The vorticity at which a superconducting disc nucleates in a non-uniform field

The linearized Ginzburg–Landau operator H = (−i∇ − A)² acts on the continuum disc r < 1, with ∂ψ/∂r = −½ψ at r = 1. The field is B = −4 + 4r², so A_φ = −2r + r³. Which angular factor e^(imφ) has the lowest level E, and what is E?

Bounds are rounded outwards (lower ones down, upper ones up). Gaps come from the printed numbers.

The enclosed flux is Φ = −2r² + r⁴ quanta, and sector m has the potential (m − Φ)²/r². Since −1 ≤ Φ ≤ 0, any m < −1 or m > 0 has a higher potential everywhere than the nearer of those two, and can't be lowest. Put x = r² and write the radial function as r^|m| f(x). For f > 0 obeying the boundary conditions, a sector's lowest level lies within the range of Hf/f (Barta). When its numerator and denominator are expanded in x^j(1 − x)^(n − j), with n the larger degree, Hf/f is a weighted mean of the ratios of their coefficients. Numerical solutions suggest separating the sectors at 2.4.

m = 0: Hf = −4x f″ − 4f′ + (4x − 4x² + x³)f, with f′(1) = −(1/4)f(1).
  f = 5 − x, f′ = −1,
  Hf/f = (4 + 20x − 24x² + 9x³ − x⁴)/(5 − x).
The ratios are 4/5 ≈ 0.80, 36/19 ≈ 1.89, 60/27 ≈ 2.22, 37/17 ≈ 2.18, 8/4 ≈ 2.00, all below 2.4.

m = −1: Hf = −4x f″ − 8f′ − (4 − 6x + 4x² − x³)f, with f′(1) = −(3/4)f(1).
  f = 9 − 8x + 4x² − x³, f′ = −8 + 8x − 3x²,
  Hf/f = (28 − 10x − 52x² + 69x³ − 30x⁴ + 8x⁵ − x⁶)/(9 − 8x + 4x² − x³).
The ratios are 28/9 ≈ 3.111, 158/46 ≈ 3.435, 318/99 ≈ 3.212, 321/115 ≈ 2.791, 185/76 ≈ 2.434, 65/27 ≈ 2.407, 12/4 ≈ 3.000, all above 2.4.

So the ground state has m = 0. Polynomials fitted to flatten Hf/f about the numerical energies, checked exactly, for it and for m = −1, which lies about 1.12 higher:
degree | E ≥ | E ≤ | m = −1 level ≥ | ≤ | E's gap/splitting | seconds
3 | 1.68 | 1.82 | 2.70 | 3.03 | 0.13 | 0.01
4 | 1.750 | 1.765 | 2.854 | 2.897 | 0.013 | 0.02
6 | 1.75803 | 1.75826 | 2.87559 | 2.87607 | 2.1e-4 | 0.02
8 | 1.7581458 | 1.7581472 | 2.8758286 | 2.8758322 | 1.3e-6 | 0.03

The candidate sectors' lowest levels are about 2.876 (m = −1) and 1.758 (m = 0).

The lowest sector as B is scaled:
factor | m | lower | upper
0.3 | 0 | 0.9642 | 0.9643
0.55 | 0 | 1.1507 | 1.1508
0.85 | 0 | 1.5173 | 1.5174
1 | 0 | 1.7581 | 1.7582
1.1 | 0 | 1.9395 | 1.9396